Necessary and sufficient conditions for the well e^(−3r) (1 − e^(−r))³ to bind

In the continuum in three dimensions, H = −∇² − g v(r) (ħ = 1, mass ½), with v(r) = e^(−3r) (1 − e^(−r))³. For angular momenta ℓ = 0, 1, 2, 3, 5, 6 and 12, bound the coupling at which the first bound state appears.

Bounds and their coefficients are rounded outwards (lower bounds down, sufficient couplings up). The table of lower bounds and the errors come from the printed numbers.

With t = ln r and λ = ℓ + ½, a sector binds exactly when some w(t), which stands for √r times the radial function, has ∫(w′² + λ²w²) dt < g∫q w² dt, where q = r²v. Hölder's inequality and the sharp Sobolev inequality on the line then require g^p I(p) ≥ C(2λ)^(2p−1), with I(p) = ∫q^p dt and C = p^p Γ(p)²/((p − 1)^(p−1) Γ(2p)) (Glaser–Martin–Grosse–Thirring). p = 1 is Bargmann's condition.

I(1) = ∫ [r e^(−3r) − 3r e^(−4r) + 3r e^(−5r) − r e^(−6r)] dr = 1/9 − 3/16 + 3/25 − 1/36 = 19/1200 ≈ 0.0158333, so g ≥ 2400λ/19
I(5/4) = ∫ r^(3/2) ((1 − e^(−r))³)^(5/4) e^(−15r/4) dr ≈ 0.00480536, so g ≥ 184.49λ^(6/5)
I(3/2) = ∫ r²((1 − e^(−r))³)^(3/2) e^(−9r/2) dr ≈ 0.00149009, so g ≥ 195.75λ^(4/3)
I(2) = ∫ [r³e^(−6r) − 6r³e^(−7r) + 15r³e^(−8r) − 20r³e^(−9r) + 15r³e^(−10r) − 6r³e^(−11r) + r³e^(−12r)] dr = 1/216 − 36/2401 + 45/2048 − 40/2187 + 9/1000 − 36/14641 + 1/3456 ≈ 0.000149142, so g ≥ 189.10λ^(3/2)
I(3) = ∫ [r⁵e^(−9r) − 9r⁵e^(−10r) + 36r⁵e^(−11r) − 84r⁵e^(−12r) + 126r⁵e^(−13r) − 126r⁵e^(−14r) + 84r⁵e^(−15r) − 36r⁵e^(−16r) + 9r⁵e^(−17r) − r⁵e^(−18r)] dr ≈ 1.63098×10⁻⁶, so g ≥ 164.04λ^(5/3)
I(4) ≈ 1.89437×10⁻⁸, so g ≥ 146.25λ^(7/4)
I(6) ≈ 2.78602×10⁻¹², so g ≥ 125.77λ^(11/6)
p → ∞ is Hardy's bound. q peaks at r ≈ 1.19, where dq/dr = −r(3r − 2)e^(−3r) + 6r(2r − 1)e^(−4r) − 3r(5r − 2)e^(−5r) + 2r(3r − 1)e^(−6r) vanishes, and q ≤ 0.013431 gives g ≥ 74.454λ².

The resulting lower bounds on g are:
ℓ | p = 1 | 5/4 | 3/2 | 2 | 3 | 4 | 6 | ∞
0 | 63.1 | 80.30 | 77.6 | 66.8 | 51.6 | 43.4 | 35.2 | 18.6
1 | 189 | 300 | 336 | 347.3 | 322 | 297 | 264 | 167
2 | 315 | 553 | 664 | 747 | 755.4 | 726 | 674 | 465
3 | 442 | 829 | 1040 | 1238 | 1323.5 | 1309 | 1250 | 912
5 | 694 | 1426 | 1900 | 2439 | 2811 | 2888.8 | 2863 | 2252
6 | 821 | 1743 | 2374 | 3133 | 3713 | 3869 | 3889 | 3145
12 | 1578 | 3821 | 5678 | 8357 | 11044 | 12153 | 12899 | 11633

Martin's s-wave condition is g² ∫v dr ∫r²v dr ≥ 1. Here ∫v dr = 1/3 − 3/4 + 3/5 − 1/6 = 1/60 ≈ 0.0166667 and ∫r²v dr = 2/27 − 3/32 + 6/125 − 1/108 = 2059/108000 ≈ 0.0190648, so g ≥ 56.0.

Any trial w gives a sufficient coupling, the left side's integral over the right's. Calogero's has a kink at r = R, and the Sobolev optimizers are smooth.
ℓ = 0: √min(r/R, R/r) with R = 1.1 gives 1/0.011230, or 89.1. √sech(ln(r/1.1)) gives (3π/8)/0.0143772, or 82.0.
ℓ = 1: min(r/R, R/r)^(3/2) with R = 1.2 gives 3/0.0067349, or 446. sech(3 ln(r/1.1)/2) gives 4/0.0114383, or 349.71.
ℓ = 2: min(r/R, R/r)^(5/2) with R = 1.2 gives 5/0.0046783, or 1069. sech²(5 ln(r/1.1)/4) gives 8/0.0103857, or 770.3.
ℓ = 3: min(r/R, R/r)^(7/2) with R = 1.2 gives 7/0.0035416, or 1977. sech²(7 ln(r/1.2)/4) gives (56/5)/0.00842413, or 1329.6.
ℓ = 5: min(r/R, R/r)^(11/2) with R = 1.2 gives 11/0.0023554, or 4671. sech³(11 ln(r/1.2)/6) gives (704/35)/0.00692673, or 2903.9.
ℓ = 6: min(r/R, R/r)^(13/2) with R = 1.2 gives 13/0.0020123, or 6461. sech⁵(13 ln(r/1.2)/10) gives (6656/231)/0.00734704, or 3922.
ℓ = 12: min(r/R, R/r)^(25/2) with R = 1.2 gives 25/0.0010662, or 23448. sech⁸(25 ln(r/1.2)/16) gives (163840/2431)/0.00514953, or 13088.

A validated node count gives the true thresholds, and relative errors are measured from the middle of its interval. The table has them for the better upper bound and for the best finite p above. Its last columns share out the latter's loss, unless that is negligible, between the two inequalities, in the true state (uncertified).
ℓ | between | upper bound's error | p | its error | Hölder's share | Sobolev's
0 | 80.552 and 80.553 | 1.8% | 5/4 | 0.31% | 75% | 25%
1 | 348.863 and 348.864 | 0.24% | 2 | 0.45% | 75% | 25%
2 | 763.33 and 763.34 | 0.91% | 3 | 1.0% | 62% | 38%
3 | 1325.51 and 1325.52 | 0.31% | 3 | 0.15% | 70% | 30%
5 | 2895.11 and 2895.12 | 0.30% | 4 | 0.22% | 59% | 41%
6 | 3902.9 and 3903.0 | 0.49% | 6 | 0.36% | 55% | 45%
12 | 13075.4 and 13075.5 | 0.096% | 6 | 1.3% | 52% | 48%